Driven two-mode Jaynes–Cummings model with a Stark term, a Kerr term and a cross-Kerr term: bounds on ⟨b†b⟩

A doublet (σz = ±1, σ₊ = σ₋† = |↑⟩⟨↓|) couples to untruncated oscillators a and b. In units of a's quantum,
H = a†a + 1.25b†b + 0.5σz + 0.25σz a†a + 0.1a†²a² + 0.25a†a b†b + 0.25(abσ₊ + a†b†σ₋) + 0.5(σ₊ + σ₋).
Enclose ⟨b†b⟩ in the lowest of the states that H connects to |0,0,↓⟩ (no quanta in a, none in b).

Bounds are rounded outwards (lower ones down, upper ones up), and pivots are rounded down. Widths come from the printed numbers.

abσ₊ annihilates |0,0,↓⟩, and σ₊ and a†b†σ₋ alternately generate |0,0,↓⟩, |0,0,↑⟩, |1,1,↓⟩, |1,1,↑⟩, |2,2,↓⟩, …. In this chain d(n) = ⟨n|H|n⟩ and β(n) = ⟨n−1|H|n⟩², counting sites from 0.
|j,j,↓⟩: d(2j) = j + 1.25j − 0.5 − 0.25j + 0.1j(j−1) + 0.25j² = 0.35j² + 1.9j − 0.5, β(2j) = 0.0625j².
|j,j,↑⟩: d(2j+1) = j + 1.25j + 0.5 + 0.25j + 0.1j(j−1) + 0.25j² = 0.35j² + 2.4j + 0.5, β(2j+1) = 0.25.
Thus d = −0.5, 0.5, 1.75, 3.25, 4.7, 6.7, 8.35, 10.85, … and β = 0, 0.25, 0.0625, 0.25, 0.25, 0.25, 0.5625, 0.25, ….

The lowest state is a trial state for H + εb†b, whose lowest level therefore obeys E(ε) ≤ E(0) + ε⟨b†b⟩. So E(0) is needed from above, and E(±ε) from below. The state ψ = (50, −21, 2) has Σψ² = 2945 and Σdψ² = −1250 + 220.5 + 7 = −1022.5, and the links subtract 2(1050√0.25 + 42√0.0625) ≥ 1071, so ⟨H⟩ ≤ (−1022.5 − 1071)/2945 ≤ −0.7108. Its own value of b†b, (4)/2945 ≈ 0.00136, is no bound.

For ε = 0.05, d(2j) = 0.35j² + 1.95j − 0.5 and d(2j+1) = 0.35j² + 2.45j + 0.5. For any weight q > 0, a link can lower the energy by at most qψ(n)² + (β/q)ψ(n−1)², by a completed square. So H ≥ diag R, with R(n) = d(n) − q(n) − β(n+1)/q(n+1) and q(0) = 0. The weights q(2j) = 2j and q(2j+1) = 2 give
R(2j) = 0.35j² + 1.95j − 0.5 − 2j − 0.125 = 0.35j² − 0.05j − 0.625,
R(2j+1) = 0.35j² + 2.45j + 0.5 − 2 − 0.03125(j+1) = 0.35j² + 2.41875j − 1.53125.
Beyond site 3, R(n) ≥ R(4) = 0.675 ≥ x = −0.711, so there the pivots of H − x, eliminated inwards by p(n) = d(n) − x − β(n+1)/p(n+1), are at least q(n). From q(4) = 4, rounding down:
p(3): 4.011 − 0.25/4 → 3.9485
p(2): 2.511 − 0.25/3.9485 → 2.4476
p(1): 1.211 − 0.0625/2.4476 → 1.1854
p(0): 0.211 − 0.25/1.1854 → 0.0001
All are positive, so E(0.05) ≥ −0.711.

For ε = −0.05, d(2j) = 0.35j² + 1.85j − 0.5 and d(2j+1) = 0.35j² + 2.35j + 0.5. The same q gives R(2j) = 0.35j² − 0.15j − 0.625 and R(2j+1) = 0.35j² + 2.31875j − 1.53125. Beyond site 3, R(n) ≥ R(4) = 0.475 ≥ x = −0.7112, and from q(4) = 4:
p(3): 3.9112 − 0.25/4 → 3.8487
p(2): 2.4112 − 0.25/3.8487 → 2.3462
p(1): 1.2112 − 0.0625/2.3462 → 1.1845
p(0): 0.2112 − 0.25/1.1845 → 0.0001
So E(−0.05) ≥ −0.7112.

Hence ⟨b†b⟩ ≥ (−0.711 + 0.7108)/0.05 = −0.004 (which is trivial) and ⟨b†b⟩ ≤ (−0.7108 + 0.7112)/0.05 = 0.008. With more digits in the energies, and ⟨b†b⟩ ≈ 0.00167 as the scale:
last site kept | ε | lower | upper | width/⟨b†b⟩
1 | ±0.1 | −0.047 | 0.047 | 56
1 | ±0.01 | −0.47 | 0.47 | 563
1 | ±0.001 | −4.67 | 4.67 | 5593
3 | ±0.1 | 0.00158 | 0.00177 | 0.11
3 | ±0.01 | 0.00149 | 0.00185 | 0.22
3 | ±0.001 | 0.0000 | 0.0034 | 2.0
5 | ±0.1 | 0.00159 | 0.00175 | 0.096
5 | ±0.01 | 0.001661 | 0.001676 | 0.0090
5 | ±0.001 | 0.0016676 | 0.0016694 | 0.0011

The curvature −E″(0) ≈ 0.0014 adds about 0.0014|ε| to the width at small ε, while errors in the energies are divided by |ε|. From the row with last site 5 and ε = ±0.001, 0.0016676 ≤ ⟨b†b⟩ ≤ 0.0016694.